The quadrupole moment Θ_xx of hexafluorobenzene from energy bounds alone

Hexafluorobenzene, C₆F₆, has the SMILES Fc1c(F)c(F)c(F)c(F)c1F, whose order numbers its heavy atoms. It is held planar, with these (y, z) in Å and their images under y → −y and z → −z: F1 (0, 2.73), C2 (0, 1.39), C3 (−1.21, 0.70), F4 (−2.36, 1.37). Ĥ is the Coulomb Hamiltonian of 18 π electrons (72 more are frozen) in 11 orbitals: π₁² π₂² π₃² π₄² π₅² π₆² π₇² π₈² π₉² of Hartree–Fock (RHF) in 6-31G, and the lowest 2 of the 3 virtual π combinations closest to the STO-3G space. Its rounded integrals define a finite-basis problem, not the continuum one. Energies are in mEh, with totals counted from E(RHF) = −823.488 Eh. The Fock levels are π₁ −791, π₂ −762, π₃ −759 (25% each on F1 and F8), π₄ −736, π₅ −733 (32% each on F1 and F8), π₆ −727 (18% each on F1 and F8), π₇ −557, π₈ −414 (27% each on C2 and C7), π₉ −411, π₁₀ 117 and π₁₁ 120 (31% each on C2 and C7). Percentages are uncertified weights of orbitals on atoms and, below, of vectors in excitations i → a of the RHF determinant (only the largest are listed).

ψ is the lowest of 326 ¹Ag states (in D₂h), and A is the quadrupole moment Θ_xx, ½Σq(3x² − r²) over all charges q, about the centre of nuclear charge (in ea₀²). Operators are projected on these states. Enclose ⟨A⟩ in ψ from the concavity of the lowest energy of Ĥ + λA, using a sharp floor under the second level and these trial states, found anew at each λ in fixed orbitals: Ritz vectors in the Hartree–Fock determinant's Krylov spaces. Bounds are rounded outwards. Widths are taken from the printed bounds; other table entries, intermediate steps and diagnostics use unrounded values.

As exceptions, the worked example's bounds on ⟨A⟩, its δ, each λ* and ratios quoted in the text come from the printed numbers. The Ritz bound U is rounded up, and Temple's L down.

Shell by shell, RHF gives −148.957 (nuclei and frozen electrons) + 2×8.758 (π₁) + 2×10.917 (π₂) + 2×10.916 (π₃) + 2×12.122 (π₄) + 2×12.138 (π₅) + 2×12.306 (π₆) + 2×5.426 (π₇) + 2×3.744 (π₈) + 2×3.749 (π₉) ≈ 11.20. A's spectrum lies between A₋ = −26.3 and A₊ = 18.4. With ψ as a trial state, the lowest ¹Ag level of Ĥ + λ(A − 11.2) obeys E₀(λ) ≤ E₀(0) + λ(⟨A⟩ − 11.2). So ⟨A⟩ is enclosed by a Ritz bound U ≥ E₀(0) and Temple's L = E − σ²/(β − E) ≤ E₀(±λ), where E and σ are a trial state's mean energy and spread. β is the second level (at λ = 0, 68% π₇ → π₁₁) rounded down, and is proved by an untimed Cholesky factorization after lifting the lowest state. λ is in mEh per ea₀².

Krylov 4 (4 functions) has U = −44.68. At λ = 5, L = −44.976 − 22.981²/(365 + 44.976) ≈ −46.27, so ⟨A⟩ ≥ 11.2 + (−46.27 + 44.68)/5 ≈ 10.88. At λ = −5, L = −46.205 − 26.878²/(365 + 46.205) ≈ −47.97, so ⟨A⟩ ≤ 11.2 + (−44.68 + 47.97)/5 ≈ 11.86.
λ | E | σ | β | L | ⟨A⟩
−20 | −58.73 | 34.9 | 339 | −61.81 | ≤ 12.06
−10 | −49.22 | 29.2 | 359 | −51.31 | ≤ 11.87
−5 | −46.21 | 26.9 | 365 | −47.97 | ≤ 11.86
−2 | −45.10 | 25.6 | 367 | −46.69 | ≤ 12.21
−1 | −44.86 | 25.2 | 367 | −46.40 | ≤ 12.92
0 | −44.69 | 24.8 | 368 | −46.18 | –
1 | −44.59 | 24.4 | 367 | −46.04 | ≥ 9.84
2 | −44.57 | 24.0 | 367 | −45.97 | ≥ 10.55
5 | −44.98 | 23.0 | 365 | −46.27 | ≥ 10.88
10 | −47.45 | 21.9 | 356 | −48.64 | ≥ 10.80
20 | −60.87 | 24.4 | 310 | −62.49 | ≥ 10.30

Summed over excited states, the uncertified curvature −E₀″(0) is χ = 2×4.72²/638 (45% π₄ → π₁₀) + … ≈ 0.0726. If the uncertainty δ = U − L(0) = 1.50 and χ stayed constant, ±λ would give a width of 2δ/λ + χλ, which is least, 0.93, at λ* = √(3.00/0.0726) ≈ 6.4. Of the actual 0.98, rounding aside, about 47% comes from the errors of L, 38% from curvature and the rest from the error of U. Upper bounds E cannot replace L: doing so at λ = ±0.2 would claim [11.3271, 11.3416], and miss the true 11.3456.

For each trial space, trying round λ in a range set by λ*, the excitation gap and A's spread, and with the width in units of 0.150, the distance from RHF's 11.196 to the uncertified true 11.346:
trial | dimension | ms each | δ | λ* | best λ tried | lower | upper | width
RHF | 1 | <0.1 | 100 | 52 | ±20 | 3 | 19 | 110
Krylov 2 | 2 | 0.2 | 18 | 22 | ±20 | 9.2 | 13.5 | 29
Krylov 4 | 4 | 0.4 | 1.5 | 6.4 | ±5 | 10.88 | 11.86 | 6.5
Krylov 6 | 6 | 0.5 | 0.069 | 1.4 | ±1 | 11.24 | 11.46 | 1.5
Krylov 8 | 8 | 0.6 | 0.0017 | 0.22 | ±0.2 | 11.329 | 11.362 | 0.22

From Krylov 4 to Krylov 8, δ shrinks 880-fold and the width 30-fold. The RHF value, 11.1959, is first excluded by Krylov 6, and Krylov 8 proves that correlation in this space raises ⟨A⟩ by 0.133 to 0.167 ea₀². ⟨A⟩ is positive, as RHF is the first to prove. Of the uncertified shift, 0.150, changes of occupation (chiefly π₇ −0.004, π₈ −0.054, π₉ −0.056, π₁₀ +0.061 and π₁₁ +0.060) supply −0.094. The other 0.244 is off-diagonal, A_pq times the density matrix, with its largest terms from π₂–π₉ (2×4.12×0.0116 ≈ 0.096), π₃–π₈ (2×4.13×0.0115 ≈ 0.095) and π₁–π₇ (2×5.42×0.00217 ≈ 0.024).